LiHe₄¹⁰⁺ as a regular pentagon: a lower bound from the local energy of a combination of Slater functions

An electron moves around these fixed nuclei, with positions (x, y, z) in bohr:
  1: charge 3 at (0.346, 0, 0)
  2: charge 2 at (−0.006, 0.485, 0)
  3: charge 2 at (−0.577, 0.3, 0)
  4: charge 2 at (−0.577, −0.3, 0)
  5: charge 2 at (−0.006, −0.485, 0)
E is the ground-state energy. In atomic units, without the constant repulsion between the nuclei, H = −∇²/2 + V, where V is the sum over the nuclei of −(charge)/(distance from the nucleus). Write Δ for ∇².
A variational calculation with many Gaussians gives E ≈ −16.44 (computed). The task is to prove a lower bound without a basis set.

Terms that are alike share a coefficient, and are written as sums:
  Σ is over all the nuclei
  Σ_A is over nucleus 1
  Σ_B is over nuclei 2 and 5
  Σ_C is over nuclei 3 and 4
  Σ_K is over the pairs (1, 2) and (1, 5), 0.60 apart
  Σ_L is over the pairs (2, 3) and (5, 4), 0.60 apart
  Σ_M is over the pair (3, 4), 0.60 apart
Inside a sum, a is the electron's distance from the first nucleus and b from the second. So |∇a| = 1 and Δa = 2/a, and c = ∇a·∇b is the cosine of the angle between the directions to the two nuclei. Also r² = x² + y² + z².

For a positive function P, which may have cusps but no kink across a surface, the local energy of φ = P is
  W = Hφ/φ = V − ΔP/(2P).
For any state ψ, integration by parts gives ⟨ψ|H − W|ψ⟩ = ∫|∇ψ − ψ∇φ/φ|²/2 ≥ 0, so E ≥ inf W (Barta's inequality). If P is a linear combination of fixed functions, W ≥ a given bound is one linear constraint on the coefficients for each point, so the best bound comes from linear programs, and needs no integrals. Only a few constraints are active. Adding a multiple of f to P changes W at the rate ((V − W)f − Δf/2)/P. The sum of these rates, weighted by the active constraints' Lagrange multipliers, is the rate at which the best bound starts to change, so it gives the coefficient's sign. The exception is an f that outgrows P far away, as a negative coefficient would then make P negative. Limits are for ε → 0⁺. Where W diverges, the constraint is that its leading coefficient is not negative, and the rates are those of that coefficient. The rates use the printed coefficients. Multipliers and optimized values are only computed. The multipliers add up to 1, apart from those where W diverges, and negligible ones are left out. “Proved” means that P > 0 and W ≥ the bound were verified for all configurations by interval arithmetic on boxes, with 1/r as a coordinate far away, and with each pole bounded through its coefficient. Proved bounds are rounded down, and the gaps and their percentages come from the bounds and E as printed.

Far away, W tends to −k²/2 if P falls off as exp(−kr), so the bound can only approach E if k ≤ √(−2E) ≈ 5.73. Start with equal orbitals on all the nuclei, P = Σ(exp(−4.9a)). At a nucleus, W has a pole with coefficient 4.9/P minus the charge. For one nucleus of each kind:
  nucleus 1: P ≈ 1.123, coefficient 1.363
  nucleus 2: P ≈ 1.123, coefficient 2.363
  nucleus 3: P ≈ 1.123, coefficient 2.363
No pole is negative, and E ≥ −24.1 is proved, which leaves a gap of 7.7 to the computed E. W is lowest at (−0.1, 0, 0), 0.45 from nucleus 1, which is constraint (1).

Each new term comes from a scan of simple ones, with exponents and constants sized from the variational calculation. Every candidate in turn is added, with all the coefficients roughly optimized, and is set aside if that fails or makes them very large. One of the rest is picked by how close its bound comes to the computed E, with a penalty for a long formula. The other candidates shown are sampled afterwards, favouring those that gain, but leaving out any that beat it or nearly tie. Pairs of the candidates shown are tried too, though some may be skipped. A pair is kept only if it looks clearly better than those tried that include the term picked and have no tiny coefficient. The search also tries dropping a term that it added earlier. These tries are reported only when they are adopted.

Round 1. About 110 candidates are tried for a term βf, including these:
  f = Σ_M(ab exp(−2.45a − 2.45b)), Δf = Σ_M((2a/b + 2b/a − 4.9a(2 + c) − 4.9b(2 + c) + 2c + 12.005ab(1 + c)) exp(−2.45a − 2.45b)). It outgrows P far away, so β ≥ 0.
  f = Σ_L(exp(−4.9a)/(0.5 + b)), Δf = Σ_L((−9.8/(a(0.5 + b)) + 24.01/(0.5 + b) − 2/(b(0.5 + b)²) + 9.8c/(0.5 + b)² + 2/(0.5 + b)³) exp(−4.9a)).
  f = Σ_K(exp(−4.9a)/(1 + b)), Δf = Σ_K((−9.8/(a(1 + b)) + 24.01/(1 + b) − 2/(b(1 + b)²) + 9.8c/(1 + b)² + 2/(1 + b)³) exp(−4.9a)).
  f = Σ_B(a³ exp(−4.9a)), Δf = Σ_B((12a − 39.2a² + 24.01a³) exp(−4.9a)). It outgrows P far away, so β ≥ 0.
  f = Σ_A(a exp(−15a)), Δf = Σ_A((2/a − 60 + 225a) exp(−15a)).
  f = exp(−4.9√(0.2 + r²)), Δf = (24.01r²/(0.2 + r²) + 4.9r²/((0.2 + r²)√(0.2 + r²)) − 14.7/√(0.2 + r²)) exp(−4.9√(0.2 + r²)).
  f = Σ_B(a exp(−4.9a)), Δf = Σ_B((2/a − 19.6 + 24.01a) exp(−4.9a)). It outgrows P far away, so β ≥ 0.
With all the coefficients optimized again:
  f | rate at (1) | best β | bound
  Σ_M(ab exp(−2.45a − 2.45b)) | 0.34 | 16 | −22.6
  Σ_L(exp(−4.9a)/(0.5 + b)) | −0.32 | −0.49 | −23.9
  Σ_K(exp(−4.9a)/(1 + b)) | 0.52 | 0.51 | −24.0
  Σ_B(a³ exp(−4.9a)) | 0.27 | 7.4 | −23.0
  Σ_A(a exp(−15a)) | −0.064 | −5.1 | −23.8
  exp(−4.9√(0.2 + r²)) | 4.4 | 5.4 | −20.0
  Σ_B(a exp(−4.9a)) | 1.2 | 2.6 | −22.3
Keep exp(−4.9√(0.2 + r²)), so that P = Σ(exp(−4.9a)) + β exp(−4.9√(0.2 + r²)).
With β = 5, E ≥ −20 is proved, which leaves a gap of 3.6.

Round 2. About 110 candidates are tried for a term γf, including these:
  f = x² exp(−10√(0.2 + r²)), Δf = (2 + 100r²x²/(0.2 + r²) + 10r²x²/((0.2 + r²)√(0.2 + r²)) − 70x²/√(0.2 + r²)) exp(−10√(0.2 + r²)).
  f = Σ_L((b² − a²) exp(−10b)), Δf = Σ_L((20a²/b − 60b − 100a² + 40ac + 100b²) exp(−10b)).
  f = Σ_M(ab exp(−5a − 5b)), Δf = Σ_M((2a/b + 2b/a − 10a(2 + c) − 10b(2 + c) + 2c + 50ab(1 + c)) exp(−5a − 5b)).
  f = Σ_K(ab exp(−5a − 5b)), Δf = Σ_K((2a/b + 2b/a − 10a(2 + c) − 10b(2 + c) + 2c + 50ab(1 + c)) exp(−5a − 5b)).
With all the coefficients optimized again:
  f | best γ | bound
  x² exp(−10√(0.2 + r²)) | 250 | −19.0
  Σ_L((b² − a²) exp(−10b)) | 0.76 | −19.4
  Σ_M(ab exp(−5a − 5b)) | 9.1 | −19.4
  Σ_K(ab exp(−5a − 5b)) | −8.8 | −19.8
Keep x² exp(−10√(0.2 + r²)), so that P = Σ(exp(−4.9a)) + β exp(−4.9√(0.2 + r²)) + γx² exp(−10√(0.2 + r²)).
With γ = 250 and β = 5.1, E ≥ −19.1 is proved, which leaves a gap of 2.7.
At the optimum, the active constraints are:
  (1) (−0.28, 0.38, 0), 0.29 from nucleus 2: multiplier 0.8
  (2) (0.04, 0.24, 0), 0.25 from nucleus 2: multiplier 0.16
  (3) (0.277, 0.001, 0), 0.069 from nucleus 1: multiplier 0.04

Round 3. So far k = 4.9. Try other values in P = Σ(exp(−ka)) + β exp(−k√(0.2 + r²)) + γx² exp(−10√(0.2 + r²)), optimizing the coefficients for each:
  k = 4.1: −20.46
  k = 4.5: −19.39
  k = 4.9: −18.97
  k = 5.3: −19.36
  k = 5.7: −20.39
So k stays at 4.9.

Round 4. About 110 candidates are tried for a term δf, including these:
  f = Σ_L(exp(−2.45a − 2.45b)/(a + b)), Δf = Σ_L((−4.9/(a(a + b)) − 4.9/(b(a + b)) + 12.005(1 + c)/(a + b) − 2/(a(a + b)²) − 2/(b(a + b)²) + 9.8(1 + c)/(a + b)² + 4(1 + c)/(a + b)³) exp(−2.45a − 2.45b)).
  f = Σ_L(exp(−2.45a − 4.9b)), Δf = Σ_L((−4.9/a − 9.8/b + 6.0025(5 + 4c)) exp(−2.45a − 4.9b)).
  f = Σ_B(a² exp(−10a)), Δf = Σ_B((6 − 60a + 100a²) exp(−10a)).
  f = Σ_A(a² exp(−10a)), Δf = Σ_A((6 − 60a + 100a²) exp(−10a)).
  f = Σ_L(ab exp(−5a − 5b)), Δf = Σ_L((2a/b + 2b/a − 10a(2 + c) − 10b(2 + c) + 2c + 50ab(1 + c)) exp(−5a − 5b)).
  f = Σ_C(exp(−4.9a)/(0.5 + a)), Δf = Σ_C((−9.8/(a(0.5 + a)) + 24.01/(0.5 + a) − 2/(a(0.5 + a)²) + 9.8/(0.5 + a)² + 2/(0.5 + a)³) exp(−4.9a)).
  f = exp(−4.9√(0.5 + r²)), Δf = (24.01r²/(0.5 + r²) + 4.9r²/((0.5 + r²)√(0.5 + r²)) − 14.7/√(0.5 + r²)) exp(−4.9√(0.5 + r²)).
With all the coefficients optimized again:
  f | rates at (1), (2), (3) | weighted sum | best δ | bound
  Σ_L(exp(−2.45a − 2.45b)/(a + b)) | 12, −0.67, −1.3 | 9.4 | 0.0092 | −18.89
  Σ_L(exp(−2.45a − 4.9b)) | 2.5, −0.22, −0.22 | 2.0 | 0.041 | −18.90
  Σ_B(a² exp(−10a)) | 0.081, 0.083, −0.072 | 0.075 | 5.9 | −18.84
  Σ_A(a² exp(−10a)) | −0.0083, 0.0070, −0.50 | −0.026 | −12 | −18.87
  Σ_L(ab exp(−5a − 5b)) | 0.11, 0.0088, −0.023 | 0.088 | 16 | −18.82
  Σ_C(exp(−4.9a)/(0.5 + a)) | −1.4, −0.78, −0.57 | −1.3 | −0.25 | −18.67
  exp(−4.9√(0.5 + r²)) | 0.014, 0.082, −0.51 | 0.0039 | no gain (meaning under about 1% of what is left to gain)
Keep Σ_C(exp(−4.9a)/(0.5 + a)), so that P = Σ(exp(−4.9a)) + β exp(−4.9√(0.2 + r²)) + γx² exp(−10√(0.2 + r²)) + δ Σ_C(exp(−4.9a)/(0.5 + a)).
With δ = −0.24, γ = 200 and β = 5, E ≥ −18.8 is proved, which leaves a gap of 2.4.
At the optimum, the active constraints are:
  (1) (−0.304, 0.376, 0), 0.28 from nucleus 3: multiplier 0.72
  (2) (0.07, 0.25, 0), 0.25 from nucleus 2: multiplier 0.24
  (3) (0.265, 0, 0), 0.081 from nucleus 1: multiplier 0.04
  (4) (ε − 0.577, 0.3, 0), on nucleus 3: the coefficient of 1/ε in W, multiplier 0.084

Round 5. About 110 candidates are tried for a term ηf, including these:
  f = Σ_C(a exp(−15a)), Δf = Σ_C((2/a − 60 + 225a) exp(−15a)).
  f = Σ_K((a − b) exp(−4.9a)), Δf = Σ_K((2/a − 9.8(a − b)/a − 2/b + 9.8(c − 1) + 24.01(a − b)) exp(−4.9a)).
  f = Σ_B(a² exp(−4.9a)), Δf = Σ_B((6 − 29.4a + 24.01a²) exp(−4.9a)). It outgrows P far away, so η ≥ 0.
  f = Σ_B(a³ exp(−4.9a)). It outgrows P far away, so η ≥ 0.
  f = Σ_K((b² − a²) exp(−10b)), Δf = Σ_K((20a²/b − 60b − 100a² + 40ac + 100b²) exp(−10b)).
  f = y² exp(−10√(0.2 + r²)), Δf = (2 + 100r²y²/(0.2 + r²) + 10r²y²/((0.2 + r²)√(0.2 + r²)) − 70y²/√(0.2 + r²)) exp(−10√(0.2 + r²)).
  f = z² exp(−4.9√(0.5 + r²))/(0.5 + r²), Δf = (2/(0.5 + r²) − 34.3z²/((0.5 + r²)√(0.5 + r²)) − 14z²/(0.5 + r²)² + 24.01r²z²/(0.5 + r²)² + 24.5r²z²/((0.5 + r²)²√(0.5 + r²)) + 8r²z²/(0.5 + r²)³) exp(−4.9√(0.5 + r²)).
With all the coefficients optimized again:
  f | rates at (1), (2), (3), (4) | weighted sum | best η | bound
  Σ_C(a exp(−15a)) | −0.14, −0.0033, −0.00023, −1.3 | −0.21 | −0.68 | −18.58
  Σ_K((a − b) exp(−4.9a)) | 0.0777, 2.12, −12.5, −0.00874 | 0.064 | no gain
  Σ_B(a² exp(−4.9a)) | −0.015, −0.19, −0.79, −0.074 | −0.094 | no gain
  Σ_B(a³ exp(−4.9a)) | −0.15, −0.20, −0.46, −0.053 | −0.18 | no gain
  Σ_K((b² − a²) exp(−10b)) | 0.44, 1.1, −0.041, 0.0039 | 0.58 | 0.81 | −18.24
  y² exp(−10√(0.2 + r²)) | 0.0033, 0.012, −0.0043, −0.000092 | 0.0051 | 74 | −18.38
  z² exp(−4.9√(0.5 + r²))/(0.5 + r²) | −0.031, −0.047, −0.034, 0 | −0.035 | −4.8 | −18.50
Keep Σ_K((b² − a²) exp(−10b)), so that P = Σ(exp(−4.9a)) + β exp(−4.9√(0.2 + r²)) + γx² exp(−10√(0.2 + r²)) + δ Σ_C(exp(−4.9a)/(0.5 + a)) + η Σ_K((b² − a²) exp(−10b)).
With η = 0.8, δ = −0.25, γ = 200 and β = 4.3, E ≥ −18.27 is proved, which leaves a gap of 1.8.

In all, P = Σ(exp(−4.9a)) + 4.3 exp(−4.9√(0.2 + r²)) + 200x² exp(−10√(0.2 + r²)) − 0.25 Σ_C(exp(−4.9a)/(0.5 + a)) + 0.8 Σ_K((b² − a²) exp(−10b))
gives E ≥ −18.27. The gap is 11% of the binding energy, −E.